Raising a lower bound one Pauli string at a time: 8 electrons in 8 orbitals of the cation C=C[NH3+] with its C1–H4 and C1–H5 bonds stretched to 1.90 Å

The cation C₂H₆N⁺ (SMILES C=C[NH3+], with its heavy atoms numbered from the left), with its C1–H4 and C1–H5 bonds stretched from 1.08 to 1.90 Å. Bond lengths in Å: C1–C2 1.31. We keep 8 electrons in 8 localized RHF/cc-pVDZ orbitals, and freeze the other 16. Filled in the mean field: 1 = σ(C1–C2), 2 = σ(H4–C1–H5), 3 = σ(C1–H5), 4 = π(C1–C2). Empty: 5 = π*(C1–C2), 6 = σ*(C1–H4), 7 = σ*(C1–H5), 8 = σ*(C1–C2).

We keep only the states in which each of the orbital pairs (1, 8), (2, 6), (3, 7) and (4, 5) holds one up and one down electron. Each electron is then a qubit, which is 0 in the first orbital of its pair and 1 in the second. Qubits 1, 2, 3 and 4 are the pairs' up electrons, and 5, 6, 7 and 8 their down electrons. Leaving out states can only raise the energy, so a lower bound for these qubits is not one for the whole active space. In Pauli strings, with rounded coefficients in millihartree and without its constant or any very small terms, H is defined as the average of this sum and its image under the exchange of qubits 1 ↔ 5, 2 ↔ 6, 3 ↔ 7 and 4 ↔ 8:
53 X1 − 1330 Z1 + 3 X2 − 270 Z2 − 370 Z3 + 33 X4 − 342 Z4 + 42 X1X2 − 13 X1Z2 − 3 Y1Y2 − 2 Z1X2 + 57 X1X3 + 18 X1Z3 − 3 Y1Y3 − 3 Z1X3 + 134 X1X4 − 20 X1Z4 − 23 Y1Y4 − 3 Z1X4 − 15 Z1Z4 + 141 X1X5 − 2 X1Z5 + 17 Z1Z5 + 66 X1X6 − 18 X1Z6 + 3 Z1Z6 + 60 X1X7 + 12 X1Z7 − 12 Z1X7 − 7 Z1Z7 + 210 X1X8 − 30 X1Z8 + 14 Z1Z8 + 68 X2X3 − 2 X2Z3 − 16 Y2Y3 − 15 Z2Z3 + 48 X2X4 − 12 X2Z4 − 14 Z2X4 + 4 Z2Z4 + 131 X2X6 + 26 X2Z6 + 16 Z2Z6 + 70 X2X7 + 2 X2Z7 − 35 Z2X7 − 24 Z2Z7 + 63 X2X8 − 16 X2Z8 − 17 Z2X8 + 6 Z2Z8 + 51 X3X4 − 13 X3Z4 − 2 Y3Y4 + 11 Z3X4 − 3 Z3Z4 + 110 X3X7 + 87 X3Z7 + 34 Z3Z7 + 77 X3X8 − 25 X3Z8 + 29 Z3X8 − 10 Z3Z8 + 135 X4X8 − 38 X4Z8 + 10 Z4Z8

E₀ is the lowest eigenvalue of this H. Its energy is linear in the moments, the expectation values of Pauli strings. As H is real, we can take the state to be real, so that strings with an odd number of Y's have moment zero. We also average the state over the exchange, so that a string and its image have the same moment. Minimizing ⟨H⟩ over all values of the moments that meet a chosen set of necessary conditions is a semidefinite program, and gives a lower bound (the moment or sum-of-squares hierarchy, or bootstrap).

The conditions that we impose are:
- Box bounds: every moment is within ±1.
- The square O†O has ⟨O†O⟩ ≥ 0 for every real combination O of the operators in a chosen basis, so that their moment matrix ⟨A†B⟩ is positive semidefinite. The basis can hold 1 and any string on one or two qubits, times i if it has an odd number of Y's. Products follow from X² = Y² = Z² = 1, XY = iZ, YZ = iX and ZX = iY. A moment enters the program when it first appears in H or in a condition, so a larger basis can bring new unknowns. So we test a candidate on the known part of its matrix, leaving out the operators whose products with it are new moments.

This H is small enough to diagonalize, so we do that first. To make a trial state, we take the main kets of the exact lowest state, and optimize and round their amplitudes. This trial state, which we don't normalize, gives an upper bound. Its kets give the qubits in order, with Z = 1 on 0 and Z = −1 on 1.
ψ = 100|00000000⟩ − 20|01000100⟩ − 17|00010001⟩ − 12|00100010⟩ − 5|10001000⟩ − 5|00011000⟩ − 5|10000001⟩ − 4|00010010⟩ − 4|00100001⟩ − 3|01100000⟩ − 3|00100100⟩ − 3|00010100⟩ − 3|01000010⟩ − 3|00000110⟩ + 3|01100110⟩ − 3|01000001⟩ + 3|01010101⟩ − 2|00100000⟩ + 2|00010000⟩ − 2|10010000⟩ − 2|00000010⟩ + 2|00000001⟩ − 2|00001001⟩ + 2|00110011⟩ − |01001000⟩ − |00101000⟩ − |10000100⟩ + |11001100⟩ + |01011100⟩ − |10000010⟩ + |10011001⟩ + |11000101⟩
Its energy is U ≈ −2375.693, and its correlation energy, counted from its first ket, is 94. By the gap we mean U minus the lower bound, and by a gain or loss a rise or fall of the lower bound. We also use E₀ to judge our progress and decide when to stop.

We start with these operators in the basis:
Basis: 1, X1, Z1, X2, Z2, X3, Z3, X4, Z4, X5, Z5, X6, Z6, X7, Z7, X8, Z8
The bound is then −3003.

At each step we look for single operators or small groups that would rule out the current minimizer, and shortlist them, mainly by cheap estimates that use ψ. We try each candidate by solving again, and keep the one that raises the bound most per operator. Those that we show or work through are picked afterwards: the winner, and a sample that favours large gains and violations. Choices are made before rounding, and ties or very near ties are broken arbitrarily. Gains, losses and computed bounds follow from the rounded gaps, so a very small gain or loss shows as zero. Moments, matrix entries, weights and other diagnostics are each rounded from unrounded values, so they can disagree in the last digits, or show as zero when small. Numbers are computed in floating point unless they are called proved. Proved bounds are rounded outwards, and the windows between them come from the printed numbers, as do percentages. By the minimizer we mean the optimal moments, taken near their analytic centre if they aren't unique.

In tables, O combines the new operators, and perhaps some already in the basis, so that its square has a negative average at the minimizer.

Steps 1 to 3, showing only what we keep:
step | gap | add | O | ⟨O†O⟩ | in ψ | gain
1 | 627 | iY1 | X1 + 0.7 iY1 + 0.7 X5 | −0.82 | 0.46 | 231
2 | 396 | iY4 | iY1 − iY4 + 0.6 X1 − 0.6 X4 | −1.7 | 0.31 | 154
3 | 241.9 | iY3 | iY3 − 0.6 iY1 + 0.6 X3 − 0.6 iY4 | −1.5 | 0.93 | 106.4

The dual solution is a certificate: it writes ⟨H⟩ as the bound plus nonnegative terms, such as weighted squares. A term's slack is its value in ψ, so the slacks add up to the gap and show where the bound, or ψ, falls short. In a tight certificate, an operator's square can therefore have a large weight only if the operator nearly annihilates ψ. A certificate's split into squares isn't unique, so squares that we quote in different places can come from different splits.

Step 4. The gap is 135.5. We try 29 candidates, and show 9.
Terms with most slack, taking at most one from each block: the square of X6 + 0.98 X2 + 0.18 X1 + 0.17 iY1 + … with weight 66 has 78.
The off-diagonal moments that lower the minimizer's energy most, relative to ψ, are ⟨X2X6⟩ = −1.00 (−0.38 in ψ; coefficient 131 in ⟨H⟩, counting every term with this moment), ⟨Y2Y3⟩ = 1 (0.08 in ψ; coefficient −16 in ⟨H⟩), ⟨X3X7⟩ = −0.36 (−0.23 in ψ; coefficient 110 in ⟨H⟩) and ⟨X4X8⟩ = −0.39 (−0.32 in ψ; coefficient 135 in ⟨H⟩).
add | O | ⟨O†O⟩ | in ψ | gain
iY2 | iY2 − 0.6 iY1 + 0.6 X2 − 0.6 iY3 | −1.5 | 0.88 | 111.3
iY6 | X6 + 0.7 X2 + 0.7 iY6 | −0.82 | 0.17 | 93.8
iY2Z3 | X2 + iY2Z3 − 0.6 X3 + 0.6 X6 | −1.5 | 0.47 | 59.5
iY2Z5, iY3Z5 | iY2Z5 + 0.7 X2 − 0.7 iY3Z5 | −0.80 | 0.60 | 86.8
X2X6 | Z2 − X2X6 − 1.4 | −1.6 | 0.33 | 92.1
iX2Y6 | Z6 + 0.7 iX2Y6 − 0.7 | −0.82 | 0.17 | 87.7
iY2X6 | Z2 + 0.7 iY2X6 − 0.7 | −0.82 | 0.17 | 87.7
iZ5Y6 | iZ5Y6 − 0.7 X5 + 0.7 X6 | −0.83 | 0.69 | 78.0
iY6X7 | Z7 − 0.7 Z1 + 0.7 iY6X7 | −0.75 | 0.54 | 13.8
We keep iY2. To see why iY2 and X2 go together, note that iY2|00000000⟩ = −X2|00000000⟩. So this ket of ψ is annihilated by iY2 + X2. Its square averages to 0.16 in ψ, against 1.0 for iY2 alone. The new certificate has iY2 in the square of X2 + 0.87 iY2 + 0.48 X6 − 0.07 iY3 + …, with weight 129, and its cross terms with iY2 supply all of the coefficient −16 of ⟨Y2Y3⟩ in ⟨H⟩.

If a square averages to −v at the minimizer, forcing it up to zero should raise the bound by about kv²/2, where k is its stiffness. A new operator often gains more than that, since it allows other squares too. One extra solve gives the stiffness of every square: 1/k = gᵀ(∇²Φ)⁻¹g, where g is the gradient of that average with respect to the independent moments, and Φ = −μ Σ log det is the interior-point solver's barrier, summed over the blocks and scalar inequalities, at the central path's point with μ = gap/200. These estimates can be a poor guide, so we leave them out of a step's table, or its set of worked examples, if that has an estimate far above the gap.

Step 5. The gap is 24.22. We try 30 candidates, and show 11.
(a) The minimizer has ⟨Z2Z6⟩ = 0.50 (0.99 in ψ), ⟨X2X6⟩ = −0.48 (−0.38 in ψ; coefficient 131 in ⟨H⟩) and ⟨Z2⟩ = 0.87. For O = X2 + 0.5 iY2 − 0.5 X2Z6 + 0.4 X6,
⟨O†O⟩ = 1.66 − 2⟨Z2⟩ + 0.8⟨X2X6⟩ + 0.5⟨Z2Z6⟩ = 1.66 − 1.74 − 0.38 + 0.25 = −0.21, against 0.016 in ψ.
Adding X2Z6 would bring in 12 new moments, and give the enlarged matrix the lowest eigenvalue −0.13, whose eigenvector's square has stiffness 1800, which suggests a gain of 15. It gains 6.52.
(b) The minimizer has ⟨Z1Z4⟩ = 0.967 (0.93 in ψ) and ⟨X4X8⟩ = −0.38 (−0.32 in ψ; coefficient 135 in ⟨H⟩). For O = X4 + 0.9 iZ1Y4 + 0.4 X8,
⟨O†O⟩ = 1.97 − 1.8⟨Z1Z4⟩ + 0.8⟨X4X8⟩ = 1.970 − 1.741 − 0.304 = −0.075, against 0.048 in ψ.
Adding iZ1Y4 would bring in the new moments ⟨Z1Y2Y4⟩ and ⟨Z1Y3Y4⟩, and give eigenvalue −0.051 and stiffness 4100, so we expect 5.3. It gains 2.26.
Gains from other candidates: X1Z4 and iY1Z4 → 2.35; iX2Y4, iY2X4 and iY4X6 → 1.13; X2X6 → 6.37; Z2Z6 → 3.54; X3X7 → 5.32; Z4Z6 → 0.90; X4Z8 → 3.61; iZ5Y8 → 1.96; Z5Z8 → 1.47.
We keep X2Z6.

Step 6. The gap is 17.70. We try 30 candidates, and show 8.
Terms with most slack: the square of X3 + 0.9 iY3 + 0.81 X1 + 0.73 iY1 + … with weight 99 has 8.0.
Off the diagonal, the energy is lowered most by ⟨X3X7⟩ = −0.34 (−0.23 in ψ; coefficient 110 in ⟨H⟩), ⟨X4X8⟩ = −0.38 (−0.32 in ψ; coefficient 135 in ⟨H⟩), ⟨X2X6⟩ = −0.404 (−0.377 in ψ; coefficient 131 in ⟨H⟩) and ⟨X1X8⟩ = −0.101 (−0.087 in ψ; coefficient 210 in ⟨H⟩).
The minimizer has ⟨Z1Z4⟩ = 0.967 (0.93 in ψ), ⟨Z4⟩ = 0.910 (0.934 in ψ) and ⟨Z1⟩ = 0.985. For O = Z1 − Z4 + Z1Z4 − 1,
⟨O†O⟩ = 4 − 4⟨Z1Z4⟩ + 4⟨Z4⟩ − 4⟨Z1⟩ = 4.000 − 3.868 + 3.640 − 3.940 = −0.168, against 0.078 in ψ.
Adding Z1Z4 would bring in 13 new moments, and give eigenvalue −0.043 and stiffness 4200, so we expect 3.9. It gains 1.37.
Other candidates:
add | lowest eigenvector of the enlarged matrix | eigenvalue −v | eigenvector's square in ψ | k | kv²/2 | gain
iZ1Y4 | 0.7 X4 + 0.6 iZ1Y4 + 0.3 X8 + 0.07 X5 + … | −0.050 | 0.013 | 4700 | 5.9 | 2.12
Z3Z4 | 0.5 Z3 + 0.5 Z4 − 0.5 Z3Z4 − 0.5 | −0.14 | 0.001 | 180 | 1.8 | 0.93
X3X7 | 0.4 Z3 + 0.4 Z7 − 0.3 X3X7 − 0.8 + … | −0.057 | 0.012 | 1300 | 2.1 | 2.82
X3Z7 | 0.8 X3 + 0.4 iY3 − 0.4 X3Z7 + 0.2 X7 + … | −0.059 | 0.011 | 1500 | 2.6 | 2.35
X4X8 | 0.4 Z4 + 0.4 Z8 − 0.3 X4X8 − 0.8 + … | −0.082 | 0.015 | 1700 | 5.7 | 2.72
iY4X8 | 0.8 Z4 − 0.4 Z7 − 0.3 Z1 + 0.3 iY4X8 + … | −0.080 | 0.019 | 340 | 1.1 | 1.74
Z4Z8 | 0.5 Z4 + 0.5 Z8 − 0.5 Z4Z8 − 0.5 + … | −0.16 | 0.11 | 330 | 4.2 | 1.56
We keep X3X7.

Step 7. The gap is 14.88. We try 29 candidates, and show 11.
The minimizer has ⟨Z2Z7⟩ = 0.979 (0.89 in ψ), ⟨Z2⟩ = 0.90, ⟨Z3⟩ = 0.95 and ⟨X3X7⟩ = −0.28. For O = X3 + 0.6 iY3Z6 + 0.4 iY3 + 0.3 X7,
⟨O†O⟩ = 1.61 − 1.2⟨Z2Z7⟩ − 0.8⟨Z3⟩ + 0.6⟨X3X7⟩ + 0.48⟨Z2⟩ = 1.610 − 1.175 − 0.760 − 0.168 + 0.432 = −0.061, against 0.074 in ψ.
Adding iY3Z6 would bring in 5 new moments, and give eigenvalue −0.052 and stiffness 1300, so we expect 1.8. It gains 2.41.
Other candidates:
add | eigenvector | −v | in ψ | k | kv²/2 | gain
iY7, iZ2Y7, X3Z7 | 0.5 iZ2Y7 − 0.5 X3Z7 + 0.5 X3 + 0.4 X7 + … | −0.20 | 0.060 | 690 | 14 | 3.35
iX2Y6 | 0.8 Z6 + 0.3 iX2Y6 − 0.2 X3X7 − 0.2 Z8 + … | −0.12 | 0.11 | 660 | 4.8 | 2.42
Z2X7 | 0.5 X3 + 0.5 X7 − 0.5 Z2X7 + 0.4 iY3 + … | −0.16 | 0.043 | 650 | 8.3 | 2.84
iZ2Y7, X3Z6, X3Z7 | 0.6 X7 + 0.5 X3 + 0.5 iZ2Y7 − 0.3 X3Z7 + … | −0.20 | 0.061 | 580 | 12 | 3.13
iZ2Y7, X3Z7 | 0.5 X7 + 0.5 iZ2Y7 + 0.5 X3 − 0.5 X3Z7 + … | −0.18 | 0.054 | 720 | 12 | 2.60
iX3Y7 | 0.6 X3X7 + 0.5 iX3Y7 − 0.4 Z2 − 0.4 Z6 + … | −0.27 | 0.11 | 310 | 11 | 2.64
iY3X7 | 0.6 X3X7 + 0.5 iY3X7 − 0.4 Z6 − 0.4 Z2 + … | −0.27 | 0.11 | 310 | 11 | 2.67
X4Z8 | 0.8 X4 + 0.4 iY4 − 0.4 X4Z8 + 0.3 X8 + … | −0.083 | 0.015 | 2000 | 6.9 | 2.95
X4X8 | 0.4 Z8 + 0.4 Z4 − 0.3 X4X8 − 0.8 + … | −0.082 | 0.015 | 2000 | 6.7 | 2.95
Z6X7 | 0.5 X7 + 0.5 X3 − 0.5 Z6X7 + 0.4 iY3 + … | −0.18 | 0.040 | 120 | 1.9 | 2.81
We keep X4Z8. Note that X4Z8|00000000⟩ = X4|00000000⟩. So this ket of ψ is annihilated by X4Z8 − X4. Its square averages to 0.13 in ψ, against 1.0 for X4Z8 alone. The new certificate has X4Z8 in the square of X4 + 0.5 iY4 − 0.46 X4Z8 + 0.33 X8 + …, with weight 35.

Step 8. The gap is 11.93. We try 29 candidates, and show 11.
Terms with most slack: the square of X1 + 0.94 iY1 + 0.56 X3 + 0.53 X4 + … with weight 153 has 5.0.
(a) The minimizer has ⟨X3Z4X7⟩ = −0.56 (−0.22 in ψ; coefficient 0 in ⟨H⟩), ⟨Z2X3X7⟩ = 0.16 (−0.21 in ψ; coefficient 0 in ⟨H⟩), ⟨Z3⟩ = 0.95 and ⟨Z2Z4⟩ = 0.71. For O = X3X7 + 0.8 Z8 + 0.8 iY3X7 − 0.6 Z6,
⟨O†O⟩ = 2.64 + 1.6⟨X3Z4X7⟩ − 1.6⟨Z3⟩ − 1.2⟨Z2X3X7⟩ − 0.96⟨Z2Z4⟩ = 2.64 − 0.90 − 1.52 − 0.19 − 0.68 = −0.65, against 0.18 in ψ.
Adding iY3X7 would bring in 4 new moments, and give eigenvalue −0.34 and stiffness 18, so we expect 1.0. It gains 2.23.
(b) The minimizer has ⟨Z2Z7⟩ = 0.98 (0.89 in ψ) and ⟨X2X6⟩ = −0.42. For O = Z6 − 0.9 Z3 + 0.4 iX2Y6,
⟨O†O⟩ = 1.97 − 1.8⟨Z2Z7⟩ + 0.8⟨X2X6⟩ = 1.970 − 1.764 − 0.336 = −0.130, against 0.067 in ψ.
Adding iX2Y6 would bring in 4 new moments, and give eigenvalue −0.12 and stiffness 480, so we expect 3.5. It gains 2.37.
Gains from other candidates: X1Z5 → 0.58; iY2X6 → 2.24; iY2Z7 → 1.83; Z2X7 → 2.18; Z2X7 and Z4X7 → 2.54; X3Z6 and Z6X7 → 2.37; iX3Y7 → 2.28; Z4X8 → 0.75; Z6X7 → 2.17.
We keep iX2Y6. The new certificate has iX2Y6 in the square of Z6 + 0.66 X2 + 0.61 iY2 + 0.39 iX2Y6 + …, with weight 20.

Step 9. The gap is 9.56. We try 29 candidates, and show 11.
(a) The minimizer has ⟨Z3Z8⟩ = 0.996 (0.91 in ψ) and ⟨X3X7⟩ = −0.26. For O = Z4 − Z7 − 0.3 iX3Y7,
⟨O†O⟩ = 2.09 − 2⟨Z3Z8⟩ + 0.6⟨X3X7⟩ = 2.090 − 1.992 − 0.156 = −0.058, against 0.14 in ψ.
Adding iX3Y7 would bring in 5 new moments, and give eigenvalue −0.21 and stiffness 8.0, so we expect 0.18. It gains 0.76.
(b) The minimizer has ⟨X3Z4X7⟩ = 0.08 (−0.22 in ψ; coefficient 0 in ⟨H⟩) and ⟨Z3⟩ = 0.95. For O = Z3 − 0.9 Z8 + 0.9 iY3X7 + 0.8 X3X7,
⟨O†O⟩ = 3.26 − 1.8⟨Z3Z8⟩ + 1.8⟨X3X7⟩ − 1.44⟨X3Z4X7⟩ − 1.44⟨Z3⟩ = 3.26 − 1.79 − 0.47 − 0.12 − 1.37 = −0.49, against 0.14 in ψ.
Adding iY3X7 would bring in 5 new moments, and give eigenvalue −0.21 and stiffness 8.1, so we expect 0.18. It gains 0.81.
Gains from other candidates: iY6 → 0.74; X1X4 and iY1X4 → 0.45; X1Z5 and iY1Z5 → 0.77; iY1Z5 → 0.30; Z1Z5 → 0.61; iZ1Y7 → 0.32; Z2X7 → 0.78; Z6X7 → 0.69; X7Z8 → 0.26.
We keep iY3X7. Note that iY3X7|00000000⟩ = −X3X7|00000000⟩. So this ket of ψ is annihilated by iY3X7 + X3X7. Its square averages to 0.071 in ψ, against 1.0 for iY3X7 alone. The new certificate has iY3X7 in the square of X3 + 0.99 iY3 + 0.86 Z3 + 0.81 iY3X7 + 0.64 X3X7 + …, with weight 10.

Step 10. The gap is 8.75. We try 29 candidates, and show 8.
Terms with most slack: the square of X1 + 0.94 iY1 + 0.5 X4 + 0.46 X3 + … with weight 237 has 4.3.
(a) The minimizer has ⟨X1Z4X8⟩ = −0.238 (−0.10 in ψ; coefficient 0 in ⟨H⟩) and ⟨Z1⟩ = 0.986. For O = X1 + iY1 + 0.2 Z4X8,
⟨O†O⟩ = 2.04 − 2⟨Z1⟩ + 0.4⟨X1Z4X8⟩ = 2.040 − 1.972 − 0.095 = −0.027, against 0.022 in ψ.
Adding Z4X8 would bring in the new moments ⟨Y4Y8⟩ and ⟨X2Z4Z6X8⟩, and give eigenvalue −0.087 and stiffness 360, so we expect 1.4. It gains 0.77.
(b) The minimizer has ⟨Z2X3X6⟩ = −0.197 (−0.06 in ψ; coefficient 0 in ⟨H⟩), ⟨Z2⟩ = 0.906, ⟨Z3⟩ = 0.952 and ⟨X2X7⟩ = −0.049. For O = X7 + 0.9 iY7 + 0.8 X2Z6 − 0.6 X2,
⟨O†O⟩ = 2.81 − 1.8⟨Z3⟩ + 1.6⟨Z2X3X6⟩ − 1.2⟨X2X7⟩ − 0.96⟨Z2⟩ = 2.810 − 1.714 − 0.315 + 0.059 − 0.870 = −0.030, against 0.15 in ψ.
Adding iY7 would bring in 4 new moments, and give eigenvalue −0.073 and stiffness 110, so we expect 0.29. It gains 0.80.
Gains from other candidates: iY5 → 0.15; Z1X3 and iZ1Y3 → 0.29; X1X5 → 0.43; Z1Z5 → 0.68; X5Z8 → 0.15; Z7Z8 → 0.28.
We keep iY7. Note that iY7|00000000⟩ = −X7|00000000⟩. So this ket of ψ is annihilated by iY7 + X7. Its square averages to 0.071 in ψ, against 1.0 for iY7 alone. The new certificate has iY7 in the square of X7 + 0.91 iY7 + 0.53 Z7 + 0.49 X3 + …, with weight 87.

Step 11. The gap is 7.95. We try 29 candidates, and show 8.
Off the diagonal, the energy is lowered most by ⟨X1X8⟩ = −0.101 (−0.087 in ψ; coefficient 210 in ⟨H⟩), ⟨X3X8⟩ = −0.102 (−0.073 in ψ; coefficient 77 in ⟨H⟩) and ⟨X2X6⟩ = −0.394 (−0.377 in ψ; coefficient 131 in ⟨H⟩).
add | eigenvector | −v | in ψ | k | kv²/2 | gain
Z4X8 | 0.5 Z4X8 + 0.5 X1 + 0.4 iY1 − 0.4 X8 + … | −0.090 | 0.011 | 300 | 1.2 | 0.71
iY6 | 0.5 X6 + 0.5 iY6 + 0.4 X2Z6 + 0.4 X4Z8 + … | −0.063 | 0.016 | 120 | 0.24 | 0.71
Z2X6 | 0.5 Z2X6 + 0.5 X4 − 0.4 X6 + 0.4 iY4 + … | −0.069 | 0.010 | 190 | 0.45 | 0.43
Z2Z8 | 0.5 Z2Z8 − 0.5 Z2 − 0.5 Z8 + 0.5 + … | −0.048 | 0.0072 | 650 | 0.75 | 0.28
X4Z5 | 0.6 X4Z5 − 0.6 X4Z8 − 0.4 X4 − 0.4 iY4 + … | −0.032 | 0.021 | 730 | 0.37 | 0.61
iY4Z8 | 0.6 X4Z8 + 0.4 iY4 + 0.4 iY4Z8 + 0.2 X4 + … | −0.019 | 0.027 | 2100 | 0.38 | 0.23
X5Z8 | 0.6 X4 − 0.5 X4Z8 + 0.5 X5Z8 − 0.4 X5 + … | −0.12 | 0.025 | 37 | 0.27 | 0.20
Z6X8 | 0.6 X2 − 0.5 X2Z6 + 0.4 Z6X8 − 0.4 X8 + … | −0.089 | 0.031 | 43 | 0.17 | 0.14
We keep Z4X8.

Step 12. The gap is 7.24. We try 29 candidates, and show 8.
The minimizer has ⟨Z1Z5⟩ = 0.945 (0.99 in ψ) and ⟨Z1⟩ = 0.986. For O = Z1 + Z5 − Z1Z5 − 1,
⟨O†O⟩ = 4 + 4⟨Z1Z5⟩ − 8⟨Z1⟩ = 4.000 + 3.780 − 7.888 = −0.108, against 0.039 in ψ.
Adding Z1Z5 would bring in 9 new moments, and give eigenvalue −0.027 and stiffness 7800, so we expect 2.8. It gains 0.61.
Gains from other candidates: iY6 → 0.53; X1Z5 → 0.50; X1Z8 → 0.24; Z2X6 → 0.30; iY3Z7 → 0.42; Z6X8 → 0.14; Z7Z8 → 0.21.
We keep Z1Z5. The new certificate has Z1Z5 in the square of X1 + iY1 + 0.21 Z1Z5 + 0.23 + …, with weight 144.

Step 13. The gap is 6.63. We try 29 candidates, and show 7.
add | eigenvector | −v | in ψ | k | kv²/2 | gain
iY6 | 0.5 iY2 + 0.5 X2Z6 + 0.5 X6 + 0.5 iY6 + … | −0.043 | 0.010 | 200 | 0.18 | 0.56
Z2X6 | 0.5 Z2X6 + 0.5 iY4 − 0.4 X6 + 0.3 X4 + … | −0.078 | 0.011 | 120 | 0.37 | 0.31
Z2Z8 | 0.5 Z2Z8 − 0.5 Z2 − 0.5 Z8 + 0.5 + … | −0.047 | 0.0071 | 650 | 0.72 | 0.27
Z3Z4 | 0.5 Z3 − 0.5 Z3Z4 + 0.5 Z4 − 0.5 + … | −0.033 | 0.0021 | 510 | 0.28 | 0.21
iZ3Y7 | 0.7 iY7 + 0.5 X7 + 0.4 X3 − 0.3 iZ3Y7 + … | −0.0043 | 0.0048 | 31000 | 0.29 | 0.46
iY4Z6 | 0.7 iY4 + 0.6 X4 + 0.2 X8 − 0.2 iY4Z6 + … | −0.0056 | 0.0080 | 9000 | 0.14 | 0.16
Z6X8 | 0.6 X2 − 0.5 X2Z6 + 0.4 Z6X8 − 0.4 X8 + … | −0.085 | 0.033 | 34 | 0.12 | 0.14
We keep iY6. Note that iY6|00000000⟩ = −X6|00000000⟩. So this ket of ψ is annihilated by iY6 + X6. Its square averages to 0.16 in ψ, against 1.0 for iY6 alone. The new certificate has iY6 in the square of X6 + 0.99 iY6 + 0.32 X2Z6 + 0.5 + …, with weight 79, and its cross terms with iY6 supply 50 of the coefficient 131 of ⟨X2X6⟩ in ⟨H⟩.

Step 14. The gap is 6.07. We try 30 candidates, and show 10.
Terms with most slack: the square of X1 + 0.95 iY1 + 0.42 X4 + 0.34 X7 + … with weight 311 has 3.1.
add | eigenvector | −v | in ψ | k | kv²/2 | gain
iZ1Y4 | 0.7 X4 + 0.6 iZ1Y4 + 0.2 X8 + 0.09 Z7 + … | −0.038 | 0.012 | 120 | 0.09 | 0.17
iY2Z6 | 0.7 X2Z6 + 0.5 iY2Z6 − 0.2 X2 − 0.2 X6 + … | −0.022 | 0.0048 | 710 | 0.17 | 0.32
Z2X6 | 0.6 Z2X6 − 0.5 X2Z6 − 0.3 X6 + 0.3 iY4 + … | −0.018 | 0.0060 | 130 | 0.02 | 0.16
iX3Y7 | 0.7 X3X7 + 0.4 iX3Y7 + 0.4 iY3X7 + 0.3 Z3 + … | −0.011 | 0.0086 | 2600 | 0.16 | 0.30
iY3Z7 | 0.7 iY3 + 0.5 X3 + 0.4 X7 − 0.3 iY3Z7 + … | −0.0048 | 0.0030 | 40000 | 0.46 | 0.44
iZ3Y7 | 0.7 iY7 + 0.5 X7 + 0.4 X3 − 0.3 iZ3Y7 + … | −0.0047 | 0.0031 | 40000 | 0.44 | 0.46
Z3Z7 | 0.5 Z7 − 0.5 Z3Z7 + 0.5 Z3 − 0.5 + … | −0.018 | 0.0013 | 2900 | 0.47 | 0.32
iX4Y8 | 0.6 Z8 − 0.5 Z1Z5 + 0.4 Z4 + 0.3 iX4Y8 + … | −0.072 | 0.014 | 12 | 0.03 | 0.24
iY4X8 | 0.6 Z4 − 0.5 Z1Z5 + 0.4 Z8 + 0.3 iY4X8 + … | −0.072 | 0.014 | 12 | 0.03 | 0.22
iZ4Y8 | 0.6 Z4X8 + 0.5 iZ4Y8 + 0.4 iY4 + 0.3 X4 + … | −0.027 | 0.0051 | 420 | 0.15 | 0.45
We keep iZ3Y7.

Step 15. The gap is 5.61. We try 30 candidates, and show 8.
Off the diagonal, the energy is lowered most by ⟨X3Z7⟩ = −0.063 (−0.042 in ψ; coefficient 87 in ⟨H⟩), ⟨X2X6⟩ = −0.391 (−0.377 in ψ; coefficient 131 in ⟨H⟩) and ⟨X1X8⟩ = −0.095 (−0.087 in ψ; coefficient 210 in ⟨H⟩).
add | eigenvector | −v | in ψ | k | kv²/2 | gain
iY8 | 0.5 iY8 + 0.5 iY4 + 0.4 Z4X8 + 0.3 X4Z8 + … | −0.026 | 0.0048 | 760 | 0.26 | 0.29
iY1Z2, iY1Z6 | 0.7 X1 + 0.6 iY1 + 0.3 iY1Z2 − 0.3 iY1Z6 + … | −0.0054 | 0.0025 | 6500 | 0.09 | 0.11
iX1Y4, iY1X4 | 0.6 Z1 + 0.4 iX1Y4 − 0.4 Z4 − 0.4 iY1X4 + … | −0.034 | 0.0087 | 210 | 0.12 | 0.48
iZ2Y6 | 0.5 iY6 + 0.5 X2 + 0.4 X6 − 0.3 iZ2Y6 + … | −0.0031 | 0.0031 | 21000 | 0.10 | 0.21
iX4Y8 | 0.6 Z8 − 0.5 Z1Z5 + 0.5 Z4 + 0.3 iX4Y8 + … | −0.074 | 0.010 | 14 | 0.04 | 0.25
iY4X8 | 0.6 Z4 − 0.5 Z1Z5 + 0.5 Z8 + 0.3 iY4X8 + … | −0.074 | 0.010 | 14 | 0.04 | 0.22
iY4Z8 | 0.5 iY4Z8 + 0.4 X4Z8 + 0.3 X2 − 0.3 X2Z6 + … | −0.014 | 0.013 | 550 | 0.05 | 0.32
iZ4Y8 | 0.5 Z4X8 + 0.5 iZ4Y8 + 0.4 iY4 + 0.3 X4 + … | −0.023 | 0.0040 | 430 | 0.11 | 0.36
We keep iZ4Y8.

Step 16. The gap is 5.25. We try 33 candidates, and show 12.
(a) The minimizer has ⟨Z1Z4Z5⟩ = 0.977 (0.93 in ψ) and ⟨Y4Y8⟩ = 0.33. For O = Z8 − 0.9 Z1Z5 + 0.3 iY4X8,
⟨O†O⟩ = 1.9 − 1.8⟨Z1Z4Z5⟩ − 0.6⟨Y4Y8⟩ = 1.900 − 1.759 − 0.198 = −0.057, against 0.022 in ψ.
Adding iY4X8 would bring in 8 new moments, and give eigenvalue −0.072 and stiffness 15, so we expect 0.04. It gains 0.16.
(b) The minimizer has ⟨X4X8⟩ = −0.32 and ⟨Z4Z8⟩ = 0.97. For O = Z1Z5 − 0.6 Z4 − 0.5 Z8 − 0.3 iX4Y8,
⟨O†O⟩ = 1.7 − 2.2⟨Z1Z4Z5⟩ + 0.6⟨Z4Z8⟩ − 0.36⟨Y4Y8⟩ + 0.3⟨X4X8⟩ = 1.700 − 2.149 + 0.582 − 0.119 − 0.096 = −0.082, against 0.019 in ψ.
Adding iX4Y8 would bring in 8 new moments, and give eigenvalue −0.072 and stiffness 15, so we expect 0.04. It gains 0.23.
Gains from other candidates: iY8 → 0.03; iX1Y4 and iY1X4 → 0.43; X1Z4 and iY1Z4 → 0.18; iZ1Y4 → 0.19; Z1X8 → 0.08; iY2Z6 → 0.19; iZ2Y6 → 0.16; Z5Z8 → 0.06; Z6X7 → 0.15; X7X8 → 0.09.
We keep iX4Y8. The new certificate has iX4Y8 in the square of X4 + 0.98 iY4 + 0.29 Z4X8 − 0.09 iX4Y8 + …, with weight 122.

Step 17. The gap is 5.02. We try 33 candidates, and show 8.
add | eigenvector | −v | in ψ | k | kv²/2 | gain
X4Z5 | 0.5 X4Z5 − 0.5 X4 − 0.5 X4Z8 − 0.4 iY4 + … | −0.0074 | 0.0086 | 18000 | 0.49 | 0.27
X1Z4, X1Z8 | 0.6 iY1 + 0.5 X1 + 0.4 X1Z4 − 0.3 X1Z8 + … | −0.0076 | 0.0057 | 19000 | 0.55 | 0.54
iZ1Y4 | 0.8 X4 + 0.6 iZ1Y4 − 0.3 iZ4Y8 + 0.2 iY4 + … | −0.011 | 0.0072 | 530 | 0.03 | 0.13
iX1Y5 | 0.8 Z5 − 0.2 Z3 − 0.2 Z1Z5 + 0.08 iX1Y5 + … | −0.0061 | 0.012 | 2400 | 0.04 | 0.20
iY2Z6 | 0.6 X2Z6 + 0.5 iY2Z6 − 0.3 X2 + 0.2 Z4X8 + … | −0.012 | 0.0038 | 1400 | 0.10 | 0.16
Z2X6 | 0.5 Z2X6 − 0.3 X4 − 0.3 X6 − 0.3 X1 + … | −0.013 | 0.0039 | 270 | 0.02 | 0.15
Z2Z6 | 0.5 Z2 + 0.5 Z6 − 0.4 Z2Z6 − 0.4 + … | −0.0084 | 0.0031 | 4400 | 0.16 | 0.24
Z2X7 | 0.6 iY3 + 0.6 X3 − 0.3 X2 − 0.2 Z2X7 + … | −0.0052 | 0.0058 | 10000 | 0.14 | 0.17
We keep X4Z5. The new certificate has X4Z5 in the square of X4 + 0.92 iY4 + 0.28 Z4X8 − 0.21 X4Z5 + …, with weight 76.

Steps 18 to 20, showing only what we keep:
step | gap | add | O | ⟨O†O⟩ | in ψ | gain
18 | 4.75 | iZ1Y4 | X4 + 0.9 iZ1Y4 − 0.33 iZ4Y8 + 0.1 X5 + 0.1 X7 + 0.08 X6 | −0.0058 | 0.022 | 0.28
19 | 4.47 | Z2Z6 | Z2 + 0.9 Z6 − 0.9 Z2Z6 + 0.7 iX2Y6 − 0.9 | −0.019 | 0.0087 | 0.22
20 | 4.25 | Z2X7 | iY3 + 0.9 X3 − 0.5 iY7 − 0.3 Z2X7 − 0.1 iZ4Y8 + 0.06 X2Z6 | −0.0042 | 0.016 | 0.14

With 20 operators added, the bound is −2379.80 and the gap is 4.11. We stop here, because little is left to gain in this way.

The sum-of-squares certificate for the conditions that we chose, rounded to rational numbers and verified in exact arithmetic, proves E₀ ≥ −2379.81. These are some of its main squares:
weight | operator | slack
657 | X1 + 0.98 iY1 + 0.12 X8 + 0.11 X5 + … | 1.48
157 | X4 + 0.87 iY4 + 0.29 Z4X8 + 0.21 + … | 0.74
133 | X3 + 0.89 iY3 + 0.41 X7 + 0.33 iY7 + … | 0.72
83 | X6 + 0.96 iY6 + 0.38 X2Z6 − 0.32 Z2 + … | 0.40
41 | iY7 + 0.76 X7 + 0.25 X2 − 0.24 iY3 + … | 0.23
22 | X2 + 0.96 iY2 − 0.41 iY6 + 0.37 + … | 0.14

With the trial state, we have proved −2379.81 ≤ E₀ ≤ −2375.69, a window of 4.12, or 4.4% of ψ's correlation energy. Our earlier diagonalization gave E₀ ≈ −2378.78, so the lower bound is off by 1.03 and the upper by 3.09.